Lowest level of a polyomino of 13 squares with free, repulsive and attractive walls

· A B · ·
· C D E ·
F G H I J
· K L M ·

In the union of these 13 unit squares, a particle has the energy ∫|∇ψ|² + ∮αψ², so that ∂ψ/∂n + αψ = 0 on the boundary. Here α = −1.5 along the left of F and the top of E; α = 2 along the bottom of J and the top of J; and α = 0 (free, or Neumann) on every other wall. Bound the lowest eigenvalue λ, in the continuum, and decide its sign. Which shared edges matter most to the lower bound?

Bounds are rounded outwards (lower ones down, upper ones up). Gaps and losses come from the printed numbers.

A constant ψ gives λ ≤ (2×2 − 1.5×2)/13 = 1/13. Along a straight run of squares, the energy per unit probability is at least the lowest level of an interval with the same length and end coefficients.

direction | runs | length | α at the ends | level ≥
along x | AB | 2 | 0, 0 | 0
along x | CDE, KLM | 3 | 0, 0 | 0
along x | FGHIJ | 5 | −1.5, 0 | −2.251
along y | ACGK, BDHL | 4 | 0, 0 | 0
along y | EIM | 3 | −1.5, 0 | −2.252
along y | F | 1 | 0, 0 | 0
along y | J | 1 | 2, 2 | 2.960

No square's two runs are cheaper than I's, so slicing gives λ ≥ −4.503.

From above, try a piecewise bilinear ψ with these corner values:

· 0 0 0 · ·
· 0 0 0 0 ·
7 1 0 0 0 0
7 1 0 0 0 0
· 0 0 0 0 ·

Summed over A to M, ∫|∇ψ|² = (0 + 0 + 4 + 0 + 0 + 216 + 6 + 0 + 0 + 0 + 4 + 0 + 0)/6 = 115/3 and ∫ψ² = (0 + 0 + 4 + 0 + 0 + 684 + 12 + 0 + 0 + 0 + 4 + 0 + 0)/36 = 176/9. The integral of ψ² is 49 where α = −1.5 and 0 where α = 2. So λ ≤ −633/352 ≤ −1.798.

Hersch's method gives each shared edge its own number p, and adds p∫ψ² over that edge to the energy on one side and −p∫ψ² on the other, which changes nothing in total. Each square then separates into intervals with these Robin coefficients at their ends (α at walls), and λ is at least the lowest square's level. The table gives each interval's two coefficients and its ground state, with rounded constants and coordinates measured within the square, and adds up the exact levels, each rounded down.

square | x ends: ground state | y ends: ground state | level ≥
A | (0, 0.32): cos(0.537x) | (−1.43, 0): cosh(1.56(1−y)) | 0.288 − 2.439 = −2.151
B | (−0.32, 0): cosh(0.598(1−x)) | (−1.17, 0): cosh(1.34(1−y)) | −0.358 − 1.801 = −2.159
C | (0, 1.6): cos(1.01x) | (−1.77, 1.43): cosh(1.78(1−y) + 1.1) | 1.016 − 3.173 = −2.157
D | (−1.6, −0.28): cosh(1.74(1−x) − 0.16) | (0.05, 1.17): cos(0.945y − 0.053) | −3.035 + 0.892 = −2.143
E | (0.28, 0): cos(0.506(1−x)) | (0.68, −1.5): cosh(1.55y + 0.47) | 0.255 − 2.414 = −2.159
F | (−1.5, 2.18): sinh(1.47(1−x) + 0.82) | (0, 0): 1 | −2.160
G | (−2.18, 1.43): cosh(2.19(1−x) + 0.78) | (1.66, 1.77): cos(1.62y − 0.80) | −4.803 + 2.638 = −2.165
H | (−1.43, 1.17): cosh(1.45(1−x) + 1.1) | (−0.01, −0.05): cosh(0.246y − 0.041) | −2.094 − 0.061 = −2.155
I | (−1.17, 2.21): sinh(1.08(1−x) + 0.54) | (−0.15, −0.68): cosh(0.992y − 0.15) | −1.169 − 0.984 = −2.153
J | (−2.21, 0): cosh(2.26(1−x)) | (2, 2): cos(1.72y − 0.86) | −5.103 + 2.960 = −2.143
K | (0, 1.46): cos(0.980x) | (0, −1.66): cosh(1.76y) | 0.959 − 3.102 = −2.143
L | (−1.46, 1.37): cosh(1.47(1−x) + 1.7) | (0, 0.01): cos(0.0998y) | −2.147 + 0.009 = −2.138
M | (−1.37, 0): cosh(1.51(1−x)) | (0, 0.15): cos(0.378y) | −2.282 + 0.142 = −2.140

Hence λ ≥ −2.165, set by G. Subdividing tightens this. Each row below uses the optimal p on its grid for the lower bound, and Rayleigh–Ritz with piecewise biquadratic functions for the upper one. The best trial state's kinetic energy is 2.57. Graded parts grow as 1:3:5:… from both ends.

parts per side | numbers p | functions | lower | upper | gap/kinetic energy | time
1 | 17 | 71 | −2.160 | −2.116 | 1.7% | 8 ms
2 equal | 86 | 245 | −2.155 | −2.135 | 0.78% | 30 ms
4 graded | 380 | 905 | −2.1450 | −2.1399 | 0.20% | 40 ms
8 graded | 1592 | 3473 | −2.1422 | −2.1408 | 0.054% | 0.1 s
16 graded | 6512 | 13601 | −2.14128 | −2.14094 | 0.013% | 0.8 s

The attraction pulls λ below zero, which the bilinear trial state is the first to prove.

The undivided squares give −2.160 with optimal p. Here one edge at a time is held at p = 0, a plain Neumann cut, and the others are re-optimized.

edge | size of its best p | λ ≥ | loss
F–G | 2.18 | −2.631 | 0.471
C–G | 1.77 | −2.206 | 0.046
G–K | 1.67 | −2.205 | 0.045
K–L | 1.47 | −2.165 | 0.005
C–D | 1.60 | −2.164 | 0.004
G–H | 1.43 | −2.163 | 0.003
D–E | 0.28 | −2.161 | 0.001
A–C | 1.43 | −2.161 | 0.001
B–D or H–I | 1.17 | −2.160 | <0.001
L–M | 1.38 | −2.160 | <0.001
E–I | 0.68 | −2.160 | <0.001
I–J | 2.21 | −2.160 | <0.001
A–B | 0.32 | −2.160 | <0.001
D–H | 0.05 | −2.160 | <0.001

No other edge costs more than the last row. The largest p, 2.21 at I–J, isn't the most needed: its two squares hold <0.1% of the best trial state, and those of F–G hold 99%.